Order of two Bloch levels at Γ in a monoclinic lattice with space group P2

A particle in the infinite continuum has H = −∇² + V, with

V = 0.05 C₁ − 0.1 C₂ − 0.1 C₃ + 0.1 C₄
C₁ = cos x
C₂ = sin y
C₃ = cos z
C₄ = cos x cos y

The coordinates are the phases bᵢ·r of the cell's reciprocal basis, so ∇² = ∂x² + 0.5∂x∂z + 1.25∂y² + 1.5∂z², with energies in units of ħ²b₁²/2m. Reciprocal vectors G = (h, j, l) have integer entries, and |G|² = h² + 0.5hl + 1.25j² + 1.5l².

At Bloch vector k = (0, 0, 0), sector A is odd under (x, y, z) → (−x, y, −z). Sector B is even under (−x, y, −z). Bound their lowest levels, E_A and E_B, and Δ = E_B − E_A.

Bounds and percentage ranges are rounded outwards (lower limits down, upper ones up). Percentages and bounds on Δ come from the printed numbers.

Term by term V ≥ −(0.05×1 + 0.1×1 + 0.1×1 + 0.1×1) = −0.35, and subdividing the cell proves V ≥ v = −0.292.

Sector A has symmetrized waves of kinetic energy 1, 1.5, 2, …, of which eleven are needed.

function | kinetic energy t | mean square
f₁ = sin x | 1 | 1/2
f₂ = sin(x − z) | 2 | 1/2
f₃ = sin x sin y | 2.25 | 1/4
f₄ = sin(x + z) | 3 | 1/2
f₅ = sin(x − z) sin y | 3.25 | 1/4
f₆ = sin 2x | 4 | 1/2
f₇ = sin(x + z) sin y | 4.25 | 1/4
f₈ = sin 2x sin y | 5.25 | 1/4
f₉ = sin 2x cos y | 5.25 | 1/4
f₁₀ = sin x cos 2y | 6 | 1/4
f₁₁ = sin 2x sin 2y | 9 | 1/4

C₁f₁ = (1/2) f₆
C₂f₁ = f₃
C₃f₁ = (1/2) f₂ + (1/2) f₄
C₄f₁ = (1/2) f₉
Vf₁ = −0.05 f₂ − 0.1 f₃ − 0.05 f₄ + 0.025 f₆ + 0.05 f₉
C₁f₃ = (1/2) f₈
C₂f₃ = (1/2) f₁ − (1/2) f₁₀
C₃f₃ = (1/2) f₅ + (1/2) f₇
C₄f₃ = (1/4) f₁₁
Vf₃ = −0.05 f₁ − 0.05 f₅ − 0.05 f₇ + 0.025 f₈ + 0.05 f₁₀ + 0.025 f₁₁

So f₁ has energy θ = 1, and squared couplings (after normalization) w₂ = 0.05² = 0.0025, w₃ = 0.1²/2 = 0.005, w₄ = 0.05² = 0.0025, w₆ = 0.025² = 0.000625 and w₉ = 0.05²/2 = 0.00125. Orthogonal to f₁ and f₃, H ≥ t + v ≥ 1.5 − 0.292 = 1.208. So E = 0.9905 is a lower bound if the Schur complement of H − E on f₁ and f₃ is nonnegative. Each other function lowers that by at most the product of its couplings over t + v − E, which leaves 1/2 × [[a, b], [b, c]], with
a = 0.0095 − 0.0025/0.7175 − 0.0025/1.7175 − 0.000625/2.7175 − 0.00125/3.9675 ≥ 0.00401
c = 0.62975 − 0.00125/1.9675 − 0.00125/2.9675 − 0.0003125/3.9675 − 0.00125/4.7175 − 0.0003125/7.7175 ≥ 0.6283
b = −0.05
As a > 0 and ac ≥ b², E_A ≥ 0.9905. From above, f₁ + u f₃ has energy (1 − 0.1 u + 1.125 u²)/(1 + 0.5 u²), and u = 0.08 gives E_A ≤ 0.9961.

Sector B starts at t = 0, 1, 1.25, …, of which nine are needed.

function | t | mean square
g₁ = 1 | 0 | 1
g₂ = cos x | 1 | 1/2
g₃ = sin y | 1.25 | 1/2
g₄ = cos z | 1.5 | 1/2
g₅ = cos x cos y | 2.25 | 1/4
g₆ = cos x sin y | 2.25 | 1/4
g₇ = sin y cos z | 2.75 | 1/4
g₈ = cos 2y | 5 | 1/2
g₉ = cos x sin 2y | 6 | 1/4

C₁g₁ = g₂
C₂g₁ = g₃
C₃g₁ = g₄
C₄g₁ = g₅
Vg₁ = 0.05 g₂ − 0.1 g₃ − 0.1 g₄ + 0.1 g₅
C₁g₃ = g₆
C₂g₃ = (1/2) g₁ − (1/2) g₈
C₃g₃ = g₇
C₄g₃ = (1/2) g₉
Vg₃ = −0.05 g₁ + 0.05 g₆ − 0.1 g₇ + 0.05 g₈ + 0.05 g₉

Here θ = 0, and w₂ = 0.05²/2 = 0.00125, w₃ = 0.1²/2 = 0.005, w₄ = 0.1²/2 = 0.005 and w₅ = 0.1²/4 = 0.0025. Keeping g₁ and g₃, with E = −0.0111 below 1 − 0.292:
a = 0.0111 − 0.00125/0.7191 − 0.005/1.2191 − 0.0025/1.9691 ≥ 0.00399
c = 0.63055 − 0.000625/1.9691 − 0.0025/2.4691 − 0.00125/4.7191 − 0.000625/5.7191 ≥ 0.62884
b = −0.05
As a > 0 and ac ≥ b², E_B ≥ −0.0111. From above, g₁ + u g₃ has energy (−0.1 u + 0.625 u²)/(1 + 0.5 u²), and u = 0.08 gives E_B ≤ −0.0039.

So far −1.0072 ≤ Δ ≤ −0.9944, which already puts B lower. Now let P project on a sector's n functions of least kinetic energy, listed above or not. Ritz's upper bound ignores the rest. Schur's lower bound keeps the couplings to them, but lowers V to −0.292 among them. Aronszajn's lowers W = V + 0.292 ≥ 0 to WP(PWP)⁻¹PW, and also bounds the second level, which Temple's inequality needs.

sector | n | Ritz (upper) | Schur | Aronszajn | Temple | (upper − best lower)/splitting | time
A | 1 | 1.000 | 0.989 | 0.989 | 0.942 | 1.1% | 3 ms
A | 3 | 0.9976 | 0.9903 | 0.9905 | 0.9785 | 0.71% | 2 ms
A | 7 | 0.9936 | 0.9915 | 0.9915 | 0.9846 | 0.21% | 2 ms
A | 16 | 0.9917731 | 0.9917680 | 0.9917680 | 0.9917213 | 0.00051% | 3 ms
B | 1 | 0.000 | −0.013 | −0.012 | −0.020 | 1.2% | 2 ms
B | 4 | −0.0052 | −0.0107 | −0.0105 | −0.0129 | 0.53% | 2 ms
B | 10 | −0.009663 | −0.009676 | −0.009676 | −0.009714 | 0.0013% | 3 ms

Hence −1.0014491 ≤ Δ ≤ −1.0014310, and B is lower. Among all the levels at this k (uncertified), E_A is band 3 and E_B is band 1.

First-order perturbation theory gives Δ = −1. Second order gives 1 − 0.0025/1 − 0.005/1.25 − 0.0025/2 − 0.000625/3 − 0.00125/4.25 ≈ 0.9917475 for A, which is provably too low, by 0.0020% to 0.0026% of |Δ|. For B it gives 0 − 0.00125/1 − 0.005/1.25 − 0.005/1.5 − 0.0025/2.25 ≈ −0.0096944, which is provably too low, by 0.0018% to 0.0032% of |Δ|.

Against E_B ≈ −0.009675 (from a more precise calculation), at n = 4 the Ritz value, −0.005229, is 0.004446 too high and the Schur bound, −0.010605, is 0.000930 too low. The omitted part of the state has mean kinetic energy 1.6 and mean potential −0.01 (uncertified), where the bound assumes −0.292. Giving every omitted function the least of their kinetic energies, 1.5, makes the Schur bound −0.011405, which multiplies its error by 1.9. Using the floor −0.35 instead makes the Schur bound −0.010847, which multiplies its error by 1.3.